Delsarte–Yudin bounds for 6 pure states on ℂP² with the frame potential (1 − r²)^(3/2)

N = 6 pure states of a system with 3 levels act as classical particles. Unit vectors x and y have the distance r = √(1 − |⟨x,y⟩|²). The energy E sums (1 − r²)^(3/2) over all 15 pairs, and E₀ is its minimum. Particles may coincide.

Bounds, including those on the energy's second difference in N, are rounded outwards (lower ones down, upper ones up). Gaps and the slack on the trial come from the printed bounds.

With t = |⟨x,y⟩|², a pair has f(t) = t^(3/2). The zonal polynomials of ℂP² are P₁ = (3t − 1)/2, P₂ = (10t² − 8t + 1)/3, P₃ = (35t³ − 45t² + 15t − 1)/4, P₄ = (126t⁴ − 224t³ + 126t² − 24t + 1)/5, P₅ = (462t⁵ − 1050t⁴ + 840t³ − 280t² + 35t − 1)/6, … By the addition theorem, each structure factor S_k = 1 + (1/3) Σ_pairs P_k(t) is a sum of squares. For h = Σ c_k P_k,
E = 18 c₀ − 3 h(1) + Σ_pairs (f − h) + 3 Σ_(k≥1) c_k S_k,
so E₀ ≥ 18 c₀ − 3 h(1) if h ≤ f and c₁, c₂, … ≥ 0. Numerically f = 0.229 + 0.610 P₁ + 0.187 P₂ − 0.0341 P₃ + 0.0133 P₄ − 0.00677 P₅ + 0.00396 P₆ + … The negative P₃ term rules out h = f.

Linear programs find h, and interval arithmetic proves h ≤ f. The dual optimum (uncertified) gives a particle w partners at each contact point t, and its first negative S_k shows the least degree worth trying next.
degree | t (w) with w ≥ 0.01 | f(t) | lower bound | next S_k ≤ −0.002 (k ≤ 20) | seconds
1 | 0.2 (5) | 0.089 | 1.3416407 | – | 0.02

The best of 300 descents has, numerically, the same distances around every particle. Its pairs lie at t = 1/5 (×15), where f = 0.08944. Its S_k start 0, 0.67, 1.6, 0.65, 0.99, 1.2. Its verified energy gives 1.3416407 ≤ E₀ ≤ 1.3416408. Relative to the upper bound, the gap is under 0.0001% at degree 1.

A short certificate is exactly
h = 0.17888 + 0.4472 P₁,
with h ≤ f proved on 11 subintervals. It has h(1) = 0.62608 against f(1) = 1, so E₀ ≥ 1.3416000. Its slack on the trial is 4.08×10⁻⁵. From unrounded values, the S_k supply under 0.1% of that. The table shares out the rest, assigning the trial's pairs to the nearest local minimum of f − h.
t | P₁ | f | h | pairs | share of slack
0.2 | −0.2 | 0.08944 | 0.08944 | 15 | over 99.9%

The same h gives E₀ ≥ 0.08944N² − 0.31304N for every N.
N | lower | upper
4 | 0.1788 | 0.2223
5 | 0.6708 | 0.7220
6 | 1.3416000 | 1.3416408
7 | 2.19128 | 2.19989
8 | 3.2198 | 3.3029
With the best bounds for 6, this puts E₀(7) − 2E₀(6) + E₀(5) between 0.178 and 0.239.